The ground-state spin of Cr₄Cu₄ as a cubane with a dangling site on each vertex

Sites 1, 2, 3, 4 are Cr³⁺ (s = 3/2); sites 5, 6, 7, 8 are Cu²⁺ (s = 1/2). H = Σ J Sᵢ·Sⱼ over 10 bonds (model values, cm⁻¹):
J = 20 on 1–5, 2–6, 3–7, 4–8
J = 10 on 1–2, 1–3, 1–4, 2–3, 2–4, 3–4
Without diagonalizing, which total spin from 0 to 8 has the least energy E(S)? M is the total Sᶻ.

Bounds are rounded outwards (lower ones down, upper ones up). Differences and the percentage come from the printed bounds.

Lieb–Mattis fails on the loop 1–2–3–1, with its 3 antiferromagnetic bonds. A best collinear state turns 3, 4, 5, 6 down and frustrates 1–2, 3–4, for an energy −195 + 2×45 = −105 and |M| = 0.

S(A) sums the spins on the sites A, and a ⊗ b → c gives the sizes of two spins and of their sum. In a coupled state Sᵢ acts as gᵢS(A) (projection theorem), with g = 1 at first. Joining A to B adds the energy K times the product S(A)·S(B), where K = Σ J gᵢgⱼ over the bonds between them:
  S₃ with S₇, 3/2 ⊗ 1/2 → 1: product (2 − 3.75 − 0.75)/2 = −1.25, K = 20, energy −25; g scales by (3.75 − 1.25)/2 = 5/4 and −1/4.
  S₁ with S₅, 3/2 ⊗ 1/2 → 1: product (2 − 3.75 − 0.75)/2 = −1.25, K = 20, energy −25; g scales by (3.75 − 1.25)/2 = 5/4 and −1/4.
  S₄ with S₈, 3/2 ⊗ 1/2 → 1: product (2 − 3.75 − 0.75)/2 = −1.25, K = 20, energy −25; g scales by (3.75 − 1.25)/2 = 5/4 and −1/4.
  S₂ with S₆, 3/2 ⊗ 1/2 → 1: product (2 − 3.75 − 0.75)/2 = −1.25, K = 20, energy −25; g scales by (3.75 − 1.25)/2 = 5/4 and −1/4.
  S(1,5) with S(4,8), 1 ⊗ 1 → 0: product (0 − 2 − 2)/2 = −2, K = 10×(5/4)×(5/4) = 15.625, energy −31.25.
  S(2,6) with S(3,7), 1 ⊗ 1 → 0: product (0 − 2 − 2)/2 = −2, K = 10×(5/4)×(5/4) = 15.625, energy −31.25.
So min E ≤ −4×25 − 2×31.25 = −162.5, with S = 0. A matrix-product state certifies E(0) ≤ −163.63. Any sector with a lower bound above that is out.

Split H − 20M into solvable pieces, whose minima add up to a lower bound. M′ is a piece's own M:
  20 S₁·S₅ is least at 3/2 ⊗ 1/2 → 1: 20×(−1.25) = −25; likewise S₂·S₆, S₃·S₇ and S₄·S₈
  5 S(1,2,3,4)² − 20M′ is least at spin 1: 5×2 − 20×1 = −10
The pieces' fields total 20 on 1, 2, 3, 4; 0 on 5, 6, 7, 8. The field missing on single spins costs at most 4×20×(1/2) = 40. Subtract the squares' s(s+1) terms, 75. The sum is −4×25 − 10 − 40 − 75 = −225, so at M = S, E(S) ≥ −225 + 20S. That reaches −163.63 at S ≈ 3.07, and excludes S ≥ 4.

A moment bound minimizes ⟨H⟩ requiring only ⟨O†O⟩ ≥ 0 for spin polynomials O of a given degree (at degree 3, scalars and vectors on connected sites), and that S² acts as S(S+1) in the moments used. Optimality adds two facts about a sector's lowest state: ⟨[H, Sᵢ·Sⱼ×Sₖ]⟩ = 0, and ⟨[O, [H, O]]⟩ ≥ 0 for O = Σ c Sᵢ·Sⱼ. Certified bounds on E(S) (costs are for S = 0), with a dash where one wasn't run:
S | multiplets | degree 1 (4 moments, <0.1 s) ≥ | degree 2 (27, <0.1 s) ≥ | + optimality (27, <0.1 s) ≥ | + degree 3 (69, 0.1 s) ≥ | trial ≤
0 | 46 | −209.17 | −163.75 | −163.75 | −163.64 | −163.63
1 | 120 | −200.81 | −153.79 | −153.78 | −153.67 | −153.04
2 | 152 | −183.93 | −133.86 | – | – | –
3 | 140 | −158.28 | −103.97 | – | – | –
The spins not listed are already excluded.

Degree 1 removes S = 3; degree 2 removes S = 1 and 2. E(0) is enclosed to 0.01 cm⁻¹ (0.0061% of 163.63). So the ground state has S = 0, as the collinear state suggests. The lowest level of another spin lies between −153.67 + 163.63 = 9.96 and −153.04 + 163.64 = 10.6 cm⁻¹ higher.

Uncertified, symmetrized ⟨Sᵢ·Sⱼ⟩ at S = 0 in the last relaxation (trial state in brackets), for one bond of each symmetry class: −1.08 (−1.08) on 1–2, −1.24 (−1.24) on 1–5.